Matching powers in a factorization for a four-term power-law potential in two dimensions

(a) A particle in two dimensions has H = −∇² + V with V = r⁴/4 + 3r²/2 − 9r/2 − 10/r (ħ²/2m = 1). E₀ is its lowest energy with angular momentum ℓ = 3. Choose the factorization so as to cancel as much of V as possible. Does it give E₀ exactly?
(b) As in (a), with V = 9r⁴/4 + 9r²/2 − 27r/2 − 10/r.
(c) As in (a), with V = 9r⁴ + 9r² − 27r − 10/r.

Bounds are rounded outwards (lower ones down, upper ones up). Gaps and percentages come from the rounded numbers as printed.

(a) Writing ψ = r³e^(3iθ)f(r) makes f a radial function in 8 dimensions, with ∇²f = f″ + 7f′/r and weight r⁷.

For real W(r), integrating ‖f′ + Wf‖² by parts gives H = A†A + U, with A = d/dr + W and U = V + div W − W², where div W = W′ + 7W/r (it is enough to treat f that vanish near r = 0). As A†A ≥ 0, E₀ ≥ inf U, and a number lies under U if the difference can be written with no negative term. Take W = ar² + br + k, and cancel the coefficients in U of
  r⁴: 1/4 − a² = 0, take a = 1/2
  r³: −2ab = −b = 0, so b = 0
  r²: −2ak − b² + 3/2 = 3/2 − k = 0, so k = 3/2

With W = r²/2 + 3/2,
  div W = 9r/2 + 21/(2r) and W² = r⁴/4 + 3r²/2 + 9/4
  U = 1/(2r) − 9/4
  r(U + 9/4) = 1/2 ≥ 0
so E₀ ≥ −9/4 = −2.25, though not with equality, as U isn't constant.

It pays to cancel less. For W = r²/2 + 29/20,
  div W = 9r/2 + 203/(20r) and W² = r⁴/4 + 29r²/20 + 841/400
  U = r²/20 − 841/400 + 3/(20r)
  r(U + 23/12) = r³/20 − 223r/1200 + 3/20 = (1/20)r(r − 1)² + (1/10)(r − 6/5)² + r/240 + 3/500 ≥ 0
so E₀ ≥ −23/12 > −1.917.

Upper bound. The mean energy of any trial state is at least E₀. The state f = e^(−a²r²/2) has ⟨rⁿ⁺²⟩/⟨rⁿ⟩ = (n + 8)/(2a²) and ⟨r⟩ = 35√π/(32a), and kinetic energy 4a². So ⟨H⟩ = 4a² + 5/a⁴ + 6/a² − 315√π/(64a) − 25√π·a/8, which has a minimum near a = 1.33, and a = 4/3 gives E₀ ≤ 64/9 + 405/256 + 27/8 − 945√π/256 − 25√π/6 < −1.859.

So −1.917 ≤ E₀ ≤ −1.859, a gap of 0.82% of the kinetic energy (7.07). Numerically (uncertified) E₀ ≈ −1.8777. On the same scale the lower bounds −2.250 and −1.917 miss it by 5.3% and 0.56%, and the upper by 0.26%.

(b) Take W = ar² + br + k, and cancel the coefficients in U of
  r⁴: 9/4 − a² = 0, take a = 3/2
  r³: −2ab = −3b = 0, so b = 0
  r²: −2ak − b² + 9/2 = 9/2 − 3k = 0, so k = 3/2

With W = 3r²/2 + 3/2,
  div W = 27r/2 + 21/(2r) and W² = 9r⁴/4 + 9r²/2 + 9/4
  U = 1/(2r) − 9/4
  r(U + 9/4) = 1/2 ≥ 0
so E₀ ≥ −9/4 = −2.25, though not with equality, as U isn't constant.

It pays to cancel less. For W = 3r²/2 + 22/15,
  div W = 27r/2 + 154/(15r) and W² = 9r⁴/4 + 22r²/5 + 484/225
  U = r²/10 − 484/225 + 4/(15r)
  r(U + 9/5) = r³/10 − 79r/225 + 4/15 = (1/10)r(r − 4/3)² + (4/15)(r − 1)² + r/225 ≥ 0
so E₀ ≥ −9/5 = −1.8.

Upper bound. The state f = e^(−a²r²/2) has ⟨rⁿ⁺²⟩/⟨rⁿ⟩ = (n + 8)/(2a²) and ⟨r⟩ = 35√π/(32a), and kinetic energy 4a². So ⟨H⟩ = 4a² + 45/a⁴ + 18/a² − 945√π/(64a) − 25√π·a/8, which has a minimum near a = 1.77, and a = 7/4 gives E₀ ≤ 49/4 + 11520/2401 + 288/49 − 135√π/16 − 175√π/32 < −1.722.

So −1.800 ≤ E₀ ≤ −1.722, a gap of 0.63% of the kinetic energy (12.4). Numerically (uncertified) E₀ ≈ −1.7630. On the same scale the lower bounds −2.250 and −1.800 miss it by 3.9% and 0.30%, and the upper by 0.33%.

(c) Take W = ar² + br + k, and cancel the coefficients in U of
  r⁴: 9 − a² = 0, take a = 3
  r³: −2ab = −6b = 0, so b = 0
  r²: −2ak − b² + 9 = 9 − 6k = 0, so k = 3/2

With W = 3r² + 3/2,
  div W = 27r + 21/(2r) and W² = 9r⁴ + 9r² + 9/4
  U = 1/(2r) − 9/4
  r(U + 9/4) = 1/2 ≥ 0
so E₀ ≥ −9/4 = −2.25, though not with equality, as U isn't constant.

It pays to cancel less. For W = 3r² + 22/15,
  div W = 27r + 154/(15r) and W² = 9r⁴ + 44r²/5 + 484/225
  U = r²/5 − 484/225 + 4/(15r)
  r(U + 17/10) = r³/5 − 203r/450 + 4/15 = (1/5)r(r − 1)² + (2/5)(r − 293/360)² + 551/324000 ≥ 0
so E₀ ≥ −17/10 = −1.7.

Upper bound. The state f = e^(−a²r²/2) has ⟨rⁿ⁺²⟩/⟨rⁿ⟩ = (n + 8)/(2a²) and ⟨r⟩ = 35√π/(32a), and kinetic energy 4a². So ⟨H⟩ = 4a² + 180/a⁴ + 36/a² − 945√π/(32a) − 25√π·a/8, which has a minimum near a = 2.15, and a = 13/6 gives E₀ ≤ 169/9 + 233280/28561 + 1296/169 − 2835√π/208 − 325√π/48 < −1.544.

So −1.700 ≤ E₀ ≤ −1.544, a gap of 0.85% of the kinetic energy (18.3). Numerically (uncertified) E₀ ≈ −1.6632. On the same scale the lower bounds −2.250 and −1.700 miss it by 3.2% and 0.20%, and the upper by 0.65%.